A strict-correlation bound on the ground state of three electrons hopping on 8 sites of a square lattice

A finite lattice model has three spin-½ electrons, at most two per site. The sites are A (0,0), B (1,0), C (2,0), D (0,1), E (2,1), F (2,2), G (3,2), H (2,3):

  A B C
  D   E
      F G
      H

The softened Coulomb pair energy 120/√(r² + 1) is rounded to w = 85, 69, 54, 49, 40, 38, 36, 32 at squared distances r² = 1, 2, 4, 5, 8, 9, 10, 13. A pair on one site has w = 120. An attraction −w to each of C and F (−120 on the site itself) gives the rounded site energies v = A −94, B −134, C −174, D −98, E −170, F −174, G −134, H −123. With n_i counting the particles on site i, the Hamiltonian is Ĥ = T + Σ v_i n_i + W, where W is the total repulsion and T hops with amplitude −t = −5 along the bonds AB, AD, BC, CE, EF, FG, FH. E₀ is its lowest eigenvalue.

Bounds are rounded outwards (lower ones down, upper ones up). Gaps come from the printed numbers.

The pair energies are
    A   B   C   D   E   F   G   H
A 120  85  54  85  49  40  32  32
B     120  85  69  69  49  40  36
C         120  49  85  54  49  38
D             120  54  49  36  40
E                 120  85  69  54
F                     120  85  85
G                         120  69
H                             120

Upper bounds. Without hopping, a best configuration (list of occupied sites) is ACF, with repulsion 54 + 40 + 54 = 148 and site energy −442, so E₀ ≤ −294. A trial vector from diagonalizing 224 states of least |S_z| gives E₀ ≤ −310.72, with ⟨n⟩ = A 0.02, B 0.11, C 1.07, D 0.002, E 0.33, F 1.15, G 0.13, H 0.20 (rounding makes them total 3.01). Gaps are relative to the 16.72 that hopping gains.

Lower bounds. For any potential u, Ĥ = (T + Σ (v_i + u_i) n_i) + (W − Σ u_i n_i). The first part describes free fermions, and is at least the sum of its lowest filled levels, which are rounded down here. The second is classical, and is at least its minimum over the 112 configurations.
1. Take u = 0. The filled levels sum to −2·179.86 − 174.85 = −534.57. The classical minimum is 124, at ACH. So E₀ ≥ −410.57 (gap 597%).
2. Take u = −v, which leaves bare hopping. The filled levels sum to −2·9.75 − 7.82 = −27.32. The classical minimum is 148 − 442 = −294, at ACF (tied with BCF, CCF, CDF, CEF, CFF, CFG and CFH). So E₀ ≥ −321.32 (gap 63%).
3. Take the mean field of the trial occupations, Σ_{j≠i} w_ij ⟨n_j⟩ + 60⟨n_i⟩, rounded and shifted: u = (0, 50, 38, 8, 96, 48, 59, 41). The filled levels sum to −2·136.90 − 127.48 = −401.28. The classical minimum is 159 − 187 = −28, at BEH. So E₀ ≥ −429.28 (gap 709%).
4. Maximize over u, which is Kohn–Sham theory with the strictly correlated functional, and round: u = (0, 40, 73, 4, 76, 76, 40, 29). The filled levels sum to −2·106.73 − 103.84 = −317.30. The classical minimum is 148 − 149 = −1, at ACF (tied with BCF, CDF, CEF, CEH, CFG and CFH). So E₀ ≥ −318.30 (gap 45%).

Before u is rounded, mixtures of the free ground states and of the classical minima share one density, A 0.10, B 0.32, C 1.00, D 0.02, E 0.39, F 0.83, G 0.17, H 0.17 (uncertified). The determinant of the filled levels is itself a trial state, with energy at most −298.7. The gap of 7.58 has two sources: the trial vector lies 3.86 above step 4's sum of levels and 3.72 above its classical minimum. Eight of the vector's likeliest configurations are
configuration | repulsion W | Σu | W − Σu above its minimum | probability
CFF | 54 + 54 + 120 = 228 | 225 | 4 | 0.244
CEF | 85 + 54 + 85 = 224 | 225 | 0 | 0.222
CFH | 54 + 38 + 85 = 177 | 178 | 0 | 0.117
CCF | 120 + 54 + 54 = 228 | 222 | 7 | 0.099
CFG | 54 + 49 + 85 = 188 | 189 | 0 | 0.095
BCF | 85 + 49 + 54 = 188 | 189 | 0 | 0.062
CEH | 85 + 38 + 54 = 177 | 178 | 0 | 0.056
BEF | 69 + 49 + 85 = 203 | 192 | 12 | 0.017

Changing the hopping, with u optimized anew and each gap relative to that hopping's gain:
t | E₀ ≥, with u = 0 | E₀ ≥, best u | E₀ ≤ | gap
2 | −401.3 | −303.64 | −299.92 | 63%
5 | −410.6 | −318.30 | −310.72 | 45%
15 | −449.6 | −368.48 | −354.91 | 22%
50 | −617.7 | −554.95 | −535.22 | 8.2%
200 | −1418.6 | −1371.62 | −1347.78 | 2.3%